Bounds on the charge gap of a C₁₂H₁₂ hydrocarbon with one hexagon in the Pariser–Parr–Pople model

The molecule is C₁₂H₁₂, with the SMILES C=CC1=CC(=C)C=C(C=C)C1=C. Its 12 carbons, numbered in that order, have one π orbital each, and the 12 bonds are 1–2–3–4–5–6, 7–8–9–10, 11–12, 3–11, 5–7 and 8–11. The Hamiltonian is H = −t Σ hᵢⱼ + U Σ nᵢ↑nᵢ↓ + Σ Vᵢⱼ(nᵢ − 1)(nⱼ − 1), where hᵢⱼ = Σσ (c†ᵢσ cⱼσ + h.c.) hops along a bond. Here t = 2.4 eV and U = 8 eV. The geometry is idealized as flat, with bonds of 1.4 Å, regular rings, radial bonds from the rings and 120° angles in the chains; 1–2–3–11 and 11–8–9–10 are trans. The last sum has each pair of atoms once. At r Å apart, Vᵢⱼ is the screened form U/(2√(1 + 0.6117r²)) rounded to 0.01 eV, which at the shortest distances gives 2.70 eV at 1.40 Å, 1.87 eV at 2.42 Å and 1.66 eV at 2.80 Å.

E(N) is the lowest energy of this finite lattice model with N π electrons and any spin. We bound Δ = E(13) + E(11) − 2E(12), the model's ionization energy less its electron affinity.

Bounds are rounded outwards (lower ones down, upper ones up). Differences and percentages come from the printed numbers.

The Hückel levels are ±5.6169, ±3.8833, ±3.7551, ±2.4000, ±1.4833 and ±0.6554 eV, so 12 free electrons close a shell below a gap of 1.3108 eV. Atom by atom, the frontier orbitals are (0.25, 0.07, −0.23, −0.27, 0.16, 0.58, −0.27, −0.23, 0.07, 0.25, 0.14, 0.50) at −0.6554 eV and (0.25, −0.07, −0.23, 0.27, 0.16, −0.58, 0.27, −0.23, −0.07, 0.25, −0.14, 0.50) at 0.6554 eV. The interaction alone is least for occupations such as 111111111110, 111111111111 and 211111111111, with 11, 12 and 13 electrons. The graph is bipartite, so particle–hole symmetry gives E(13) = E(11) + 8 eV.

energy | N = 11 | N = 12 | N = 13 | second difference
free electrons | −34.9326 | −35.5880 | −34.9326 | 1.3108
least interaction energy | 0 | 0 | 8 | 8
best determinant found (upper bounds) | −21.987 | −20.198 | −13.987 | 4.422
Lanczos vector (upper bounds) | −24.365 | −22.479 | −16.365 | 4.228

The Lanczos vectors have spins 1/2, 0 and 1/2. To prove Δ > 0, lower bounds on E(11) and E(13) must add up to more than 2×(−22.479) = −44.958 eV. For each N we minimize ⟨H⟩ over moments for which ⟨A†B⟩ is a positive semidefinite matrix and ⟨A†(Σnᵢ − N)⟩ = 0, averaging over the symmetry (1↔10, 2↔9, 3↔8, 4↔7), and verify the dual solution in interval arithmetic. For N = 11 and 13 every multiplet has a member with total Sᶻ = ½, so that is fixed too. Rung 0 draws A and B from 1, cᵢσ, nᵢ, nᵢ↑nᵢ↓, cᵢ↑cᵢ↓ and the spins Sᵢ, and each later rung adds a family, all together with adjoints, spin-rotated images and i ↔ j.

rung | added | most moments | seconds | E(11) ≥ | E(12) ≥ | E(13) ≥ | Δ ≥ | Δ ≤
0 | – | 506 | 1 | −35.455 | −35.588 | −27.455 | −17.952 | 30.446
1 | nᵢ↓cᵢ↑ on the 12 atoms | 726 | 1.6 | −27.422 | −25.127 | −19.422 | −1.886 | 9.524
2 | c†ᵢσ cⱼσ′ and cᵢσ cⱼσ′ on the 12 bonds | 1888 | 17 | −26.168 | −24.090 | −18.168 | 0.622 | 7.450
3 | Sᶻᵢcⱼ↑ + S⁻ᵢcⱼ↓ on the 12 bonds | 2598 | 31 | −25.409 | −23.237 | −17.409 | 2.140 | 5.744
4 | nᵢcⱼ↑ on the 12 bonds | 3746 | 67 | −25.248 | −23.104 | −17.248 | 2.462 | 5.478

Rung 2 is the first to prove Δ > 0. By the last, 12 electrons are favoured over both 11 and 13 for every chemical potential between −22.479 + 25.248 = 2.769 and −17.248 + 22.479 = 5.231 eV. From rung 3 on, the interaction provably widens the free gap of 1.3108 eV. The last brackets on the three energies are 0.883, 0.625 and 0.883 eV wide, which makes that on Δ 3.016 eV wide, or 71% of the trial states' |Δ|.

Rung 3 gives these bounds when it is told less about the sector.

rung 3 with | E(11) ≥ | E(12) ≥ | E(13) ≥ | Δ ≥ | Δ ≤
no condition on Sᶻ | −25.521 | −23.237 | −17.521 | 1.916 | 5.744
only ⟨Σnᵢ⟩ = N | −25.521 | −23.237 | −17.521 | 1.916 | 5.744

These are some of the last rung's uncertified moments, with the symmetry-averaged trial states' in brackets.

moment | N = 11 | N = 12 | N = 13
⟨n₁⟩ | 0.912 (0.922) | 1.000 (1.000) | 1.088 (1.078)
⟨n₂⟩ | 0.959 (0.984) | 1.000 (1.000) | 1.041 (1.016)
⟨n₃⟩ | 0.916 (0.917) | 1.000 (1.000) | 1.084 (1.083)
⟨n₄⟩ | 0.914 (0.934) | 1.000 (1.000) | 1.086 (1.066)
⟨n₅⟩ | 0.927 (0.915) | 1.000 (1.000) | 1.073 (1.085)
⟨n₆⟩ | 0.869 (0.831) | 1.000 (1.000) | 1.131 (1.169)
⟨n₁₁⟩ | 0.939 (0.933) | 1.000 (1.000) | 1.061 (1.067)
Σ⟨nᵢ↑nᵢ↓⟩ | 1.355 (1.520) | 1.740 (1.822) | 2.355 (2.520)

For the plain Hubbard model on the same graph, in units of t, rung 3 gives:

model | E(11) | E(12) | E(13) | Δ ≥ | trial Δ | Δ ≤
Hubbard, U = 1t | [−12.377, −12.289] | [−12.178, −12.099] | [−11.377, −11.289] | 0.444 | 0.620 | 0.778
Hubbard, U = 2t | [−10.729, −10.473] | [−10.097, −9.892] | [−8.729, −8.473] | 0.326 | 0.838 | 1.248
Hubbard, U = 4t | [−8.539, −7.966] | [−7.184, −6.809] | [−4.539, −3.966] | 0.540 | 1.686 | 2.436